When does the well r(2 − r)²e^(−r) first bind in the s wave? Pointwise and averaged bounds

Take H = −∇² − g v(r) (ħ = 1, mass ½) in the continuum in three dimensions, with v(r) = r(2 − r)²e^(−r). Bound states with ℓ = 0 appear at g = g₁, g₂, …. Write the radial function at zero energy as f/r, and bound g₁ by iterating from f₀ = 1. Compare the start 1 − e^(−2r), and the case of v multiplied by e^(−r).

Bounds are rounded outwards (lower ones down, upper ones up), and Temple's parameter ρ is rounded down. Errors and gaps come from the printed numbers.

Let h = Gf be the bounded solution of −h″ = v f with h(0) = 0. G has a positive kernel and eigenvalues 1/gⱼ, so g₁ lies between the extremes of f/Gf for any positive f (Collatz–Wielandt). Put fₙ₊₁ = Gfₙ.

v f₀ = (4r − 4r² + r³)e^(−r)
f₁ = 8 − (8 + 6r + 2r² + r³)e^(−r)
f₀/f₁ has its minimum 1/8 = 1/8 = 0.125 at r = ∞, and diverges at r = 0.
v f₁ = (32r − 32r² + 8r³)e^(−r) − (32r − 8r² − 8r³ + 2r⁴ − 2r⁵ + r⁶)e^(−2r)
f₂ = 845/16 − (64 + 48r + 16r² + 8r³)e^(−r) + (179/16 + 16r + 77r²/8 + 15r³/2 + 29r⁴/8 + r⁵ + r⁶/4)e^(−2r)
f₁/f₂ has its minimum 8/(845/16) = 128/845 ≈ 0.15148 at r = ∞, and has its maximum, from the slopes, 2/(77/8) = 16/77 ≈ 0.20779 at r = 0.
v f₂ = (845r/4 − 845r²/4 + 845r³/16)e^(−r) − (256r − 64r² − 64r³ + 16r⁴ − 16r⁵ + 8r⁶)e^(−2r) + (179r/4 + 77r²/4 − 229r³/16 + 15r⁴/2 − 47r⁵/8 − 3r⁶ + 5r⁷/8 + r⁹/4)e^(−3r)
f₃ = 1485955/4374 − (845/2 + 2535r/8 + 845r²/8 + 845r³/16)e^(−r) + (179/2 + 128r + 77r² + 60r³ + 29r⁴ + 8r⁵ + 2r⁶)e^(−2r) − (29413/4374 + 81841r/5832 + 23015r²/1944 + 39217r³/3888 + 2545r⁴/324 + 901r⁵/216 + 223r⁶/108 + 53r⁷/72 + r⁸/6 + r⁹/36)e^(−3r)
f₂/f₃ has its minimum (845/16)/(1485955/4374) = 369603/2377528 ≈ 0.15546 at r = ∞, and has its maximum, from the slopes, (77/8)/(4922/81) = 6237/39376 ≈ 0.15840 at r = 0.

G is symmetric, so aᵢ₊ⱼ = ∫₀^∞ v fᵢ fⱼ dr depends only on i + j, and each aₖ/aₖ₊₁ is a Rayleigh quotient above g₁.
a₀ = 4 − 8 + 6 = 2
a₁ = 32 − 64 + 48 − 8 + 2 + 3 − 3/2 + 15/4 − 45/8 = 77/8 = 9.625, a₀/a₁ = 16/77 ≈ 0.2077922
a₂ = 4922/81 ≈ 60.76543, a₁/a₂ = 6237/39376 ≈ 0.1583960
a₃ ≈ 389.10733, a₂/a₃ ≈ 0.1561662
a₄ ≈ 2493.9912, a₃/a₄ ≈ 0.1560179

Temple's inequality needs a number ρ ≤ g₂. Here Tr G = ∫ r v dr = 8, so g₁ ≤ a₁/a₂ ≤ 0.1584 gives g₂ ≥ 1/(8 − 1/0.1584) ≥ 0.592. With ρ = 0.592, g₁ ≥ (ρaₖ₊₁ − aₖ)/(ρaₖ₊₂ − aₖ₊₁) if the numerator is positive, and k = 0 gives about 3.69800/26.3481. The row for fₙ gives the extremes of fₙ₋₁/fₙ, and then Temple's lower and Rayleigh's upper bound from the unrounded moments up to a₂ₙ, each pair with its relative gap.

iterate | least ratio | greatest | gap/g₁ | Temple | Rayleigh | gap/g₁
f₁ | 0.125 | none | open | 0.140 | 0.1584 | 12%
f₂ | 0.1514 | 0.208 | 36% | 0.155964 | 0.156018 | 0.035%
f₃ | 0.15545 | 0.1584 | 1.9% | 0.15600433 | 0.15600474 | 0.00026%

A validated node count gives 0.156004614 < g₁ < 0.156004615, and g₂ ≈ 1.559. Measured from the middle of that interval, the last step divided the least ratio's error by 8.3 and Rayleigh's by 110. Knowing g₂ ≥ 1.55 would raise Temple's bound at f₂ to 0.1560013, and cut its error from 0.026% to 0.0021%.

Starting instead from f₀ = 1 − e^(−2r):
v f₀ = (4r − 4r² + r³)e^(−r) − (4r − 4r² + r³)e^(−3r)
f₁ = 640/81 − (8 + 6r + 2r² + r³)e^(−r) + (8/81 + 2r/27 − 2r²/9 + r³/9)e^(−3r)
f₀/f₁ has its minimum 1/(640/81) = 81/640 ≈ 0.12656 at r = ∞, and has its maximum, from the slopes, 2/(16/9) = 9/8 = 1.125 at r = 0.
v f₁ = (2560r/81 − 2560r²/81 + 640r³/81)e^(−r) − (32r − 8r² − 8r³ + 2r⁴ − 2r⁵ + r⁶)e^(−2r) + (32r/81 − 8r²/81 − 88r³/81 + 38r⁴/27 − 2r⁵/3 + r⁶/9)e^(−4r)
f₂ = 639313/12288 − (5120/81 + 1280r/27 + 1280r²/81 + 640r³/81)e^(−r) + (179/16 + 16r + 77r²/8 + 15r³/2 + 29r⁴/8 + r⁵ + r⁶/4)e^(−2r) − (1675/331776 + 79r/13824 − 727r²/41472 + 5r³/1296 + 79r⁴/3456 − r⁵/48 + r⁶/144)e^(−4r)
f₁/f₂ has its minimum (640/81)/(639313/12288) = 2621440/17261451 ≈ 0.15187 at r = ∞, and has its maximum, from the slopes, (16/9)/(87017/9216) = 16384/87017 ≈ 0.18829 at r = 0.
a₀ = 4 − 8 + 6 − 8/9 + 16/27 − 4/27 + 4/25 − 8/125 + 6/625 = 9344/5625 ≈ 1.661156
a₁ = 10383275/1119744 ≈ 9.272901, a₀/a₁ ≈ 0.1791409
a₂ ≈ 58.90055, a₁/a₂ ≈ 0.1574332
So a₁/a₂ gives g₁ ≤ 0.1575, an error of 0.96% instead of 1.5%, and f₁/f₂ lies between 0.1518 and 0.189, a gap of 24% instead of 36%.

For v multiplied by e^(−r), from f₀ = 1:
v f₀ = (4r − 4r² + r³)e^(−2r)
f₁ = 1/4 − (1/4 + r/8 − r²/4 + r³/4)e^(−2r)
f₀/f₁ has its minimum 1/(1/4) = 4 at r = ∞, and diverges at r = 0.
v f₁ = (r − r² + r³/4)e^(−2r) − (r − r²/2 − 5r³/4 + 17r⁴/8 − 5r⁵/4 + r⁶/4)e^(−4r)
f₂ = 749/16384 − (1/16 + r/32 − r²/16 + r³/16)e^(−2r) + (275/16384 + 13r/512 − 67r²/2048 + 3r³/256 + 13r⁴/512 − r⁵/32 + r⁶/64)e^(−4r)
f₁/f₂ has its minimum (1/4)/(749/16384) = 4096/749 ≈ 5.4686 at r = ∞, and has its maximum, from the slopes, (3/8)/(213/4096) = 512/71 ≈ 7.2113 at r = 0.
a₀ = 1 − 1 + 3/8 = 3/8 = 0.375
a₁ = 1/4 − 1/4 + 3/32 − 1/16 + 1/64 + 15/512 − 51/1024 + 75/2048 − 45/4096 = 213/4096 ≈ 0.05200195, a₀/a₁ = 512/71 ≈ 7.211268
a₂ = 50045/5971968 ≈ 0.008379985, a₁/a₂ = 310554/50045 ≈ 6.205495
a₃ ≈ 0.0013742179, a₂/a₃ ≈ 6.098003
a₄ ≈ 0.00022604743, a₃/a₄ ≈ 6.079334
Tr G = 1/4 = 0.25 and g₁ ≤ a₁/a₂ ≤ 6.206 allow ρ = 11.2. Temple's quotient at f₂ is about 0.00701126/0.00115751, so the moments give 6.057 ≤ g₁ ≤ 6.0794, while f₁/f₂ lies between 5.46 and 7.22. These gaps are 0.37% and 29% of the node count's g₁ ≈ 6.074.